Local-energy lower bounds in the S sector of charges −1, −1, +2 with masses 2, 1, 2

Particles 1, 2 and 3 have charges −1, −1, +2 and masses 2, 1, 2, and move in continuous space. With ħ = 1,
H = p₁²/4 + p₂²/2 + p₃²/4 − 2/r₁ − 2/r₂ + 1/r₁₂,
where r₁ and r₂ are measured from particle 3 and p₃ = −p₁ − p₂.
The S sector has L = 0 and even parity. Its continuum starts at E∞ = −2, the 1s energy of the pair (1, 3), whose reduced mass is 1. Bound the bottom E₁ of its spectrum from below without knowing any higher level, with gaps relative to the binding energy B = E∞ − E₁.

Bounds and the final range are rounded outwards (lower ends down, upper ends up). Gaps come from the printed numbers.

Barta's inequality. Take φ = exp(−S), which needn't be normalizable. Writing ψ = φf gives ⟨H⟩ = ∫ |φ|² Σᵢ|∇ᵢf|²/(2mᵢ) + ⟨Hφ/φ⟩, so E₁ is at least the infimum of the local energy Hφ/φ = V + Σᵢ(ΔᵢS − |∇ᵢS|²)/(2mᵢ). The poles of the potential V cancel if S's slope in each distance is exactly that pair's reduced mass times its attraction, here 1 × 2, (2/3) × 2 and −(2/3) × 1. That gives S₀ = 2r₁ + (4/3)r₂ − (2/3)r₁₂ and, with θᵢ the angle at particle i,
Hφ/φ = −11/3 + (2/3) cos θ₁ + (8/9) cos θ₂ − (4/3) cos θ₃.
This is least on a straight line, since a stationary triangle would need all three cosines' coefficients to share a strict sign. With particle 1, 2 or 3 in the middle it is −43/9, −47/9 or −7/9, so E₁ ≥ −47/9. Dropping the repulsion and p₃² gives −6, which is worse. From above, 140 Hylleraas terms give E₁ ≤ −2.4920, which sets the scale B ≈ 0.4920.

Cubic corrections. Take S = S₀ + P/(ℓ² + r₁² + r₂²) with ℓ = 2, where the cubic P leaves those slopes unchanged wherever two particles meet. Hφ/φ is concave in P, so the best P solves a convex problem. Its terms were dropped one at a time, always the one least missed on a sample of triangles. The table admits them in the reverse order, and gives the best bound so far:
term added | E₁ ≥ | gap/B
r₁₂² | −47/9 | 5.5
r₁(r₂² − r₁₂²) | −4.79 | 4.7
r₂³ | −4.12 | 3.3
r₁³ | −3.75 | 2.6
r₂(r₁² − r₁₂²) | −3.64 | 2.3
r₁₂³ | −3.58 | 2.2
[r₁r₂(r₁ + r₂ − r₁₂) + r₁₂(r₁² + r₂²)/2] | −3.312 | 1.7
r₂² | −3.255 | 1.6
r₁² | −3.233 | 1.5
r₁₂(r₁² − r₂²) | −3.19 | 1.4
With all the terms, ℓ = 0.4 gives −3.54, ℓ = 0.9 gives −3.302 and ℓ = 5 gives −3.61.

Certificates. Clearing denominators turns Hφ/φ − E into a polynomial of degree 11, and its Bernstein coefficients are checked to be nonnegative on boxes of size and shape that cover all triangles, however large. With P's coefficients rounded, which can cost a little,
P = 1.3r₁₂² − 0.32r₂³ − 0.53r₁(r₂² − r₁₂²) proves E₁ ≥ −4.17;
P = 1.7r₁₂² − 0.41r₁³ − 0.55r₂³ − 0.24r₁(r₂² − r₁₂²) proves E₁ ≥ −3.78;
P = 0.646r₁² + 0.373r₂² + 1.62r₁₂² − 1.15r₁³ − 0.861r₂³ − 0.557r₁₂³ − 0.757r₁(r₂² − r₁₂²) − 0.844r₂(r₁² − r₁₂²) + 0.927[r₁r₂(r₁ + r₂ − r₁₂) + r₁₂(r₁² + r₂²)/2] proves E₁ ≥ −3.236. On a few triangles, the local energy of S₀ compares as follows with that for the last P, whose three parts use the unrounded slopes:
r₁, r₂, r₁₂ | Hφ/φ for S₀ | S's three slopes | V | terms linear in S | quadratic term | Hφ/φ
0.7, 1.4, 0.7 | −4.78 | 1.94, 0.891, −0.0353 | −2.857 | 3.685 | −3.335 | −2.507
0.7, 1.4, 1.4 | −3.06 | 1.91, 0.903, 0.307 | −3.571 | 3.637 | −3.044 | −2.978
0.7, 1.4, 2.1 | −0.78 | 1.97, 0.978, 0.395 | −3.81 | 3.55 | −2.59 | −2.85
0.7, 3.5, 4.2 | −0.78 | 2.08, 0.362, 0.351 | −3.19 | 3.10 | −2.47 | −2.56
1.4, 0.7, 0.7 | −5.22 | 1.41, 1.30, −0.0485 | −2.85714 | 3.76447 | −3.19964 | −2.29231
1.4, 2.1, 2.8 | −2.10 | 1.61, 0.667, 0.496 | −2.024 | 1.246 | −2.244 | −3.022
2.8, 3.5, 0.7 | −4.78 | 1.58, 0.826, −0.302 | 0.14 | 0.42 | −2.46 | −1.90
3.5, 1.4, 2.8 | −4.19 | 0.704, 1.36, 0.403 | −1.64 | 1.80 | −2.03 | −1.87

What holds the cubic bound down at ℓ = 2. The dual optimum (uncertified) is a distribution over the triangles where Hφ/φ is least. Each row merges nearby triangles and shows the heaviest:
weight | r₁, r₂, r₁₂
49% | 1.06, 1.39, 2.05
19% | 0.476, 0.476, ≈ 0 (flat)
13% | 0.193, 0.992, 0.799 (flat)
8% | infinitely large, as 1.00 : 1.00 : ≈ 0 (flat)
5% | infinitely large, as 1.00 : ≈ 0 : 1.00 (flat)
3% | 0.885, ≈ 0, 0.885 (flat)
3% | all others

Higher degrees. Take S = S₀ + P/(ℓ² + r₁² + r₂²)ⁿ, with P of degree 2n + 1 and ℓ from a coarse scan:
n | coefficients | ℓ | E₁ ≥ | gap/B | seconds
1 | 10 | 2 | −3.19 | 1.4 | 0.6
2 | 40 | 1 | −2.5911 | 0.20 | 6
3 | 98 | 0.9 | −2.5099 | 0.036 | 50
So −2.5099 ≤ E₁ ≤ −2.4920. The binding energy lies between 0.4920 and 0.5099.